Bound states of a network with eight attractive vertices and three leads

The wires are DG, FI, HJ, IK, JL, JN, LM of length 1; AB, AC, AG, CK of length 2; BE, CD, DF, EH, MN of length 3. Half-infinite leads start at C, K and L. A continuous ψ has the energy ∫ψ′² + Σαψ(vertex)², with α = −2 at B, E and L; α = −1 at D, I, J, K and M; α = 0 at A; α = 1 at C, F, G, H and N. Count the levels λ = −κ² below the continuum, and bound them.

Bounds on λ and κ are rounded outwards (lower ones down, upper ones up), and for the supersolution κ coth κℓ is rounded down and κ/sinh κℓ up. Percentages and factors come from the printed bounds, and are rounded up.

For given vertex values, named after the vertices, the least energy is approached with ψ linear on the wires and nearly constant on the leads:

3A²/2 − 7B²/6 + 7C²/3 + 2D²/3 − 4E²/3 + 7F²/3 + 5G²/2 + 7H²/3 + I² + 2J² + K²/2 + M²/3 + 7N²/3 − AB − AC − AG − 2BE/3 − 2CD/3 − CK − 2DF/3 − 2DG − 2EH/3 − 2FI − 2HJ − 2IK − 2JL − 2JN − 2LM − 2MN/3
= −(7/6)(B + 3A/7 + 2E/7)² − (26/21)(E − 3A/26 + 7H/26)² + (7/3)(F − D/7 − 3I/7)² + (5/2)(G − A/5 − 2D/5)² + (63/26)(H − A/63 − 26J/63)² + (4/7)(I − D/4 − 7K/4)² − (5/4)(K + 2C/5 + D/5)² + (38/15)(C − 15A/76 − 7D/76)² + (161/760)(D − 187A/161)² + (1805/1449)(A − 23J/1805)² + (20053/12635)(J − 12635L/20053 − 12635N/20053)² − (12635/20053)(L + 20053M/12635 + N)² + (72794/37905)(M + 12635N/36397)² + (76503/36397)N².

With four negative squares, there are exactly four negative levels.

Cutting every wire at its midpoint lowers all levels, and forcing ψ = 0 at a vertex's neighbours raises the lowest. Either way, each attractive vertex is left at the centre of a star, whose κ solves one equation.

vertex | cut star | pinned star
B | κ[tanh(κ) + tanh(3κ/2)] = 2, κ ≤ 1.142 | κ[coth(2κ) + coth(3κ)] = 2, κ ≥ 0.977
D | κ[tanh(κ/2) + 2 tanh(3κ/2)] = 1, κ ≤ 0.589 | unbound: Σ1/ℓ = 5/3 ≥ 1
E | κ[2 tanh(3κ/2)] = 2, κ ≤ 1.082 | κ[2 coth(3κ)] = 2, κ ≥ 0.994
I | κ[2 tanh(κ/2)] = 1, κ ≤ 1.044 | unbound: Σ1/ℓ = 2 ≥ 1
J | κ[3 tanh(κ/2)] = 1, κ ≤ 0.84 | unbound: Σ1/ℓ = 3 ≥ 1
K | κ[1 + tanh(κ/2) + tanh(κ)] = 1, κ ≤ 0.562 | unbound: Σ1/ℓ = 3/2 ≥ 1
L | κ[1 + 2 tanh(κ/2)] = 2, κ ≤ 1.028 | unbound: Σ1/ℓ = 2 ≥ 2
M | κ[tanh(κ/2) + tanh(3κ/2)] = 1, κ ≤ 0.816 | unbound: Σ1/ℓ = 4/3 ≥ 1

So −1.31 ≤ λ₁ ≤ −0.988.

For given vertex values, the least energy plus κ²∫ψ² is a quadratic form. Its matrix Q has the diagonal α + κ×(leads) + Σκ coth κℓ and the off-diagonals −κ/sinh κℓ. At κ = 1.05, (κ coth κℓ, κ/sinh κℓ) is (1.343, 0.838) for ℓ = 1; (1.081, 0.262) for ℓ = 2; (1.053, 0.091) for ℓ = 3. Rounded down and applied to (2, 18, 1, 1, 20, 1, 1, 1, 1, 1, 1, 1, 1, 1), Q gives

A: 3.243×2 − 0.262×(18 + 1 + 1) = 1.246
B: 0.134×18 − 0.262×2 − 0.091×20 = 0.068
C: 5.265×1 − 0.262×(2 + 1) − 0.091×1 = 4.388
D: 2.449×1 − 0.091×(1 + 1) − 0.838×1 = 1.429
E: 0.106×20 − 0.091×(18 + 1) = 0.391
F: 3.396×1 − 0.091×1 − 0.838×1 = 2.467
G: 3.424×1 − 0.262×2 − 0.838×1 = 2.062
H: 3.396×1 − 0.091×20 − 0.838×1 = 0.738
I: 1.686×1 − 0.838×(1 + 1) = 0.01
J: 3.029×1 − 0.838×(1 + 1 + 1) = 0.515
K: 2.474×1 − 0.262×1 − 0.838×1 = 1.374
L: 1.736×1 − 0.838×(1 + 1) = 0.06
M: 1.396×1 − 0.838×1 − 0.091×1 = 0.467
N: 3.396×1 − 0.838×1 − 0.091×1 = 2.467

Such a positive vector with no negative row (a supersolution) makes Q positive semidefinite, so λ₁ ≥ −1.1025. In general Q has one negative pivot for each level below −κ². Take the pivots from A to N.

At κ = 1.041 they are 3.22, 0.097, 5.21, 2.43, 0.0034, 3.38, 2.97, 0.764, 1.47, 2.09, 1.96, 1.38, 0.871, 2.86, and at 1.04 the negative one is E's −0.00073, so −1.0837 ≤ λ₁ ≤ −1.0816.
At κ = 0.936 they are 2.94, −0.105, 4.82, 2.16, 0.0074, 3.21, 2.75, 1.40, 1.32, 2.29, 1.60, 1.16, 0.570, 2.57, and at 0.935 the negative ones are B's −0.11 and H's −0.55, so −0.8761 ≤ λ₂ ≤ −0.8742.
At κ = 0.805 they are 2.62, −0.353, 4.33, 1.84, −0.305, 3.01, 2.60, 3.09, 1.15, 2.36, 1.15, 0.877, 0.102, 0.121, and at 0.804 the negative ones are B's −0.35, E's −0.31 and N's −0.011, so −0.6481 ≤ λ₃ ≤ −0.6464.
At κ = 0.493 they are 1.96, −0.894, 3.26, 1.16, −0.843, 2.58, 1.82, 2.69, 0.799, 1.90, 0.0027, 0.166, −4.94, 2.60, and at 0.492 the negative ones are B's −0.90, E's −0.84, K's −0.0012 and M's −5.0, so −0.24305 ≤ λ₄ ≤ −0.24206.

Against those upper bounds, κ² of the deepest cut stars overstates the binding energies by at most 21%, 34%, 69% and a factor of 4.4, and the supersolution, with κ set just above the numerical ground state's, overstates the first by at most 2.0%.